The head of the 2 ← 0 band of ²⁰³Tl¹⁶O

For the ²Σ⁺ state of ²⁰³Tl¹⁶O, with electron spin ignored, let ρ = r/(2.035 Å) > 0 be the scaled bond length and z = 1 − 1/ρ. At rotational quantum number J, in cm⁻¹,

H_J = 0.2745(−d²/dρ² + J(J + 1)/ρ²) + V, V = 227100z² − 294000z³ + 86000z⁴ − 832000z⁵ + 5900000z⁶.

The constant B = 0.2745 belongs to the reduced mass 14.827 u. V was fitted to CCSD(T)/def2-TZVPP energies from 1.81 to 2.46 Å (rms error 2 cm⁻¹ about its unrounded minimum) and made to keep a single well outside that range; the rounded numbers define H_J.

Its eigenvalues are E(v, J), v = 0, 1, …. The R branch has lines R(J) = E(2, J + 1) − E(0, J). Find a J at which they stop rising and turn back, and prove it. All claims are about this model, not about experiment.

Bounds, including derived ones, are rounded outwards (lower ones down, upper ones up). Widths come from the rounded bounds, not all of which are printed.

An uncertified grid solution has rotational constants B₀ = 0.273457 and B₂ = 0.269283. With m = J + 1 the lines are then near 983.31 + 0.54274m − 0.004174m², highest at J ≈ 64.0. The centrifugal term −4Dm³, with D = 0.2745²/227100 = 3.32×10⁻⁷, moves this to 62.1, and the grid's own lines peak at J = 62. A proof needs opposite signs for

R(62) − R(61) = E(2, 63) − E(2, 62) − E(0, 62) + E(0, 61),
R(63) − R(62) = E(2, 64) − E(2, 63) − E(0, 63) + E(0, 62).

Upper bounds alone decide neither. Sharp lower bounds up to v = 2 need a rough one on v = 3. Sturm's theorem gives V ≥ 169500(z − 0.0006)² − 1 on z < 1. This Kratzer potential has the exact levels 169500·0.9994²·(1 − g/n²) − 1, with g = 169500/0.2745 = 617486.339 and n = v + ½ + √(g + (J + ½)²). Hence E(3, 61) ≥ 2514.1 (n = 791.705930), E(3, 62) ≥ 2547.2 (n = 791.784586), E(3, 63) ≥ 2580.9 (n = 791.864502) and E(3, 64) ≥ 2615 (n = 791.945679).

At J = 63, the 3 functions ρ^(897.3 + k) exp(−887ρ), k = 0, 1, 2, have Ritz values θ = 1346.375, 1832.371, 2313.406, rounded up. The residuals (H − θᵢ)φᵢ of the Ritz vectors have the Gram matrix

G ≈ [86.936, −33.121, 15.483; −33.121, 361.54, −137.49; 15.483, −137.49, 875.36].

The distances to 2580.9 are d = 1234.5, 748.53, 267.49. Lehmann's lower bounds are the eigenvalues of the matrix form of Temple's formula,

θᵢδᵢⱼ − Gᵢⱼ/√(dᵢdⱼ) ≈ [1346.304, 0.034, −0.027; 0.034, 1831.888, 0.307; −0.027, 0.307, 2310.133],

namely E(0, 63) ≥ 1346.303, E(1, 63) ≥ 1831.887 and E(2, 63) ≥ 2310.132.

The table's first two rows take their upper bounds from ρ^897.3 to ρ^899.3, times exp(−887ρ), and each later row adds one power at either end. Widths of enclosures are relative to 2B = 0.549, the spacing of lines near the band's origin. Bounds that are not printed are kept to 7 decimals. Lehmann's times leave out optimizing the Kratzer potential and the exponents.

lower bounds | width of E(0, 63) | width of E(2, 63) | R(62) − R(61) | R(63) − R(62) | time
Kratzer | 6530% | 28100% | [−191, 191] | [−190, 191] | 200 ms
Lehmann, 3 functions | 13% | 596% | [−3.4, 3.4] | [−3.4, 3.4] | 20 ms
Lehmann, 5 functions | 0.020% | 579% | [−3.2, 3.3] | [−3.2, 3.2] | 30 ms
Lehmann, 7 functions | 0.00080% | 1.1% | [0.000, 0.013] | [−0.009, 0.004] | 30 ms
Lehmann, 9 functions | 1.8×10⁻⁵% | 0.0049% | [0.006385, 0.006433] | [−0.002431, −0.002367] | 40 ms
Lehmann, 11 functions | 1.8×10⁻⁵% | 0.0013% | [0.006405, 0.006420] | [−0.002403, −0.002387] | 50 ms

Both signs are first decided with 9 functions. The last row gives

J | E(0, J) | E(2, J + 1) | R(J)
61 | [1278.6016238, 1278.6016239] | [2279.2147953, 2279.2148024] | [1000.6131714, 1000.6131786]
62 | [1312.1935388, 1312.1935389] | [2312.8131226, 2312.8131297] | [1000.6195837, 1000.6195909]
63 | [1346.3167660, 1346.3167661] | [2346.9339549, 2346.9339620] | [1000.6171888, 1000.6171960]

So the R branch of ²⁰³Tl¹⁶O turns back at J = 62, about 17.3 cm⁻¹ above the band's origin. The rigid estimate 64.0 is 2 lines too late, and the corrected one, 62.1, names the right line.

Gaps and ratios use the printed bounds unless stated. Intermediate decimals and uncertified values are each rounded from full precision.